Handy–Bessis bounds for the potential −4/r − 0.1r + r⁴ (three dimensions, ℓ = 2)

A particle in three dimensions has H = p² + V(r), with V = −4/r − 0.1r + r⁴ and ħ = 2m = 1. Its angular momentum is ℓ = 2. Bound the lowest level of this sector, E₀.

Bounds, including derived ones, are rounded outwards (lower ones down, upper ones up). Widths come from the printed numbers.

The reduced radial function u obeys −u″ + Uu = Eu, with U = 6r⁻² − 4r⁻¹ − 0.1r + r⁴, and vanishes at the origin like r³. The lowest state has no node, so μₜ = ∫rᵗ Gu dr, with G = r³, are the moments of a positive measure. For a test function Gh, (H − E)Gh = GR with
  R = −h″ − 6r⁻¹h′ + (r⁴ − 0.1r − 4r⁻¹ − E)h.
At E = E₀, ∫GRu dr = 0. Taking h = rᵗ gives
  μₜ₊₄ − 0.1μₜ₊₁ − Eμₜ − 4μₜ₋₁ − t(t + 5)μₜ₋₂ = 0
With μ₀ = 1, in terms of E, μ₁, μ₋₁, μ₂ and μ₃,
  μ₄ = E + 0.1μ₁ + 4μ₋₁
  μ₅ = 4 + Eμ₁ + 6μ₋₁ + 0.1μ₂
  μ₆ = 14 + 4μ₁ + Eμ₂ + 0.1μ₃
  μ₇ = 0.1E + 24.01μ₁ + 0.4μ₋₁ + 4μ₂ + Eμ₃

Their Hankel matrix must be positive, also when weighted by r⁻¹. For instance,
  μ₂μ₄ − μ₃² = Eμ₂ + 0.1μ₁μ₂ + 4μ₂μ₋₁ − μ₃² ≥ 0
  μ₃μ₅ − μ₄² = −E² − 0.2Eμ₁ + 4μ₃ − 8Eμ₋₁ − 0.01μ₁² + Eμ₁μ₃ − 0.8μ₁μ₋₁ + 0.1μ₂μ₃ + 6μ₃μ₋₁ − 16μ₋₁² ≥ 0
Where that fails, some h has R > 0, which the integral above forbids at E₀. At E = 4.7,
  h = r² − 4r + 4.24
  h′ = 2r − 4
  h″ = 2
  R = r⁶ − 4r⁵ + 4.24r⁴ − 0.1r³ − 4.3r² + 14.376r − 17.928 + 7.04r⁻¹
R is positive for r > 0, with minimum 0.13 at r ≈ 1.94. As h > 0 too, the local energy E + R/h exceeds E, and E₀ > 4.7 (Barta).
At E = 11,
  h = r⁴ − 5.6r³ + 7r² + 8.3r − 15.77
  h′ = 4r³ − 16.8r² + 14r + 8.3
  h″ = 12r² − 33.6r + 14
  R = r⁸ − 5.6r⁷ + 7r⁶ + 8.2r⁵ − 26.21r⁴ + 56.9r³ − 91.43r² + 16.677r + 42.27 + 13.28r⁻¹
R is positive for r > 0, with minimum 0.20 at r ≈ 1.70. Here h changes sign at r ≈ 1.97. Kept only where h < 0, so that hR < 0, the test function is a trial state of energy below E, so E₀ < 11.
The table has the best bounds found as more moments are used, each with an exactly checked h. Diagonalization guides the search for E. The interval's width is relative to the first excitation energy in this sector, E₁ − E₀ ≈ 9.71.

moments up to | matrix size | E₀ | width | seconds
r⁴ | 3 | none | — | 0.02
r⁶ | 4 | ≥ 4.9 | — | 0.03
r⁸ | 5 | [6.5, 10.1] | 0.37 | 0.04
r¹⁰ | 6 | [7.00, 7.35] | 0.036 | 0.05
r¹² | 7 | [7.216, 7.29] | 0.0076 | 0.04
r¹⁴ | 8 | [7.221, 7.2359] | 0.0015 | 0.04
r¹⁶ | 9 | [7.23270, 7.2356] | 3.0×10⁻⁴ | 0.07
r²⁰ | 11 | [7.233134, 7.23324] | 1.1×10⁻⁵ | 0.1
r²⁴ | 13 | [7.2331504, 7.2331536] | 3.3×10⁻⁷ | 0.2
r²⁸ | 15 | [7.23315116, 7.23315126] | 1.0×10⁻⁸ | 0.2

With moments up to r¹⁰: without the matrix weighted by r⁻¹, only E₀ ≥ 6.5 is found. Any positive factor may multiply both the measure and the test function, which changes the recursion. With moments up to r¹⁰, and factors scaled to the diagonalized state's size:

factor | E₀ | width
exp(−r) | [7.17, 7.53] | 0.037
exp(−3r) | [7.07, 7.36] | 0.030
exp(−7r) | [6.89, 8.1] | 0.12
exp(−0.5r²) | [7.206, 7.267] | 0.0063
exp(−r²) | [7.227, 7.250] | 0.0024
exp(−3r²) | [−133.3, 9.1] | 15

With the factor exp(−r²),
  R = −h″ + (4r − 6r⁻¹)h′ + (r⁴ − 4r² − 0.1r + 14 − 4r⁻¹ − E)h
  μₜ₊₄ − 4μₜ₊₂ − 0.1μₜ₊₁ + [2(2t + 7) − E]μₜ − 4μₜ₋₁ − t(t + 5)μₜ₋₂ = 0
At E = 7.13,
  h = r⁴ − 6.6r³ + 14r² − 13.5r + 13
  h′ = 4r³ − 19.8r² + 28r − 13.5
  h″ = 12r² − 39.6r + 28
  R = r⁸ − 6.6r⁷ + 10r⁶ + 12.8r⁵ − 19.47r⁴ − 75.942r³ + 147.93r² − 45.645r − 52.69 + 29r⁻¹
R is positive for r > 0, with minimum 0.11 at r ≈ 1.51. Also h > 0, so E₀ > 7.13.
At E = 7.33,
  h = r⁴ + 300r³ − 800r² + 900r − 1870
  h′ = 4r³ + 900r² − 1600r + 900
  h″ = 12r² + 1800r − 1600
  R = r⁸ + 300r⁷ − 804r⁶ − 300.1r⁵ + 1322.67r⁴ + 2077r³ − 5582r² + 5790r − 4872.9 + 2080r⁻¹
R is positive for r > 0, with minimum 8.6 at r ≈ 1.04. Here h changes sign at r ≈ 2.46, so E₀ < 7.33.

moments up to | E₀ with this factor | width | seconds
r⁴ | none | — | 0.02
r⁶ | [5.9, 7.64] | 0.18 | 0.04
r⁸ | [7.16, 7.31] | 0.015 | 0.04
r¹⁰ | [7.227, 7.250] | 0.0024 | 0.04
r¹² | [7.2309, 7.23343] | 2.6×10⁻⁴ | 0.04
r¹⁴ | [7.233102, 7.23343] | 3.4×10⁻⁵ | 0.06
r¹⁶ | [7.233127, 7.233165] | 3.9×10⁻⁶ | 0.09
r²⁰ | [7.23315104, 7.23315166] | 6.4×10⁻⁸ | 0.1

Together, these bounds put E₀ in [7.23315116, 7.23315126]. E₀ is concave in the coefficient of r⁴ in V, with slope ⟨r⁴⟩. The same method gives E₀ ≥ 6.9158028 at 0.9 and E₀ ≥ 7.5308071 at 1.1. The chords to E₀ ≤ 7.23315126 at 1 put ⟨r⁴⟩ in [2.97, 3.18], and diagonalization gives 3.07.

Perturbation theory about the Coulomb potential −18/r, whose lowest state is r³ exp(−3r), multiplies that state by 1 + h₁ + h₂ + …, with
  h₁ = (840r − 97r² − 50r³ − 25r⁴ − 12r⁵)/360
  h₂ = (141077132r² − 21806834r³ − 7350574r⁴ − 2035992r⁵ − 345450r⁶ + 1562292r⁷ + 505575r⁸ + 138600r⁹ + 27216r¹⁰)/48988800
Its partial sums, of the terms as rounded, compare with the best bounds on E₀ as follows.

order | energy term | sum | (sum − nearer bound)/(E₁ − E₀)
0 and 1 | 1579/180 ≈ 8.77 | 8.77 | 0.16
2 | ≈ −7.65 | 1.12 | −0.63
3 | ≈ 118.36 | 119.48 | 12

Let E* be the lowest level for ℓ = 3. With test functions r⁴ exp(−r²) h,
  R = −h″ + (4r − 8r⁻¹)h′ + (r⁴ − 4r² − 0.1r + 18 − 4r⁻¹ − E)h
  μₜ₊₄ − 4μₜ₊₂ − 0.1μₜ₊₁ + [2(2t + 9) − E]μₜ − 4μₜ₋₁ − t(t + 7)μₜ₋₂ = 0
  μ₄ = −18 + E + 0.1μ₁ + 4μ₋₁ + 4μ₂
  μ₅ = 4 − 22μ₁ + Eμ₁ + 8μ₋₁ + 0.1μ₂ + 4μ₃
  μ₆ = −54 + 4E + 4.4μ₁ + 16μ₋₁ − 10μ₂ + Eμ₂ + 0.1μ₃
At E = 11.65,
  h = r⁴ − 6.3r³ + 12.7r² − 11.7r + 11.1
  h′ = 4r³ − 18.9r² + 25.4r − 11.7
  h″ = 12r² − 37.8r + 25.4
  R = r⁸ − 6.3r⁷ + 8.7r⁶ + 13.4r⁵ − 16.72r⁴ − 74.075r³ + 120.215r² + 15.995r − 111.315 + 49.2r⁻¹
R is positive for r > 0, with minimum 0.063 at r ≈ 0.946. Also h > 0, so E* > 11.65.
At E = 12,
  h = r² − 2r − 1.5
  h′ = 2r − 2
  h″ = 2
  R = r⁶ − 2r⁵ − 5.5r⁴ + 7.9r³ + 20.2r² − 23.85r − 19 + 22r⁻¹
R is positive for r > 0, with minimum 0.054 at r ≈ 1.22. Here h changes sign at r ≈ 2.58, so E* < 12.
Moments up to r²⁰ put E* in [11.71853799, 11.71853864], and E* − E₀ in [4.48538673, 4.48538748].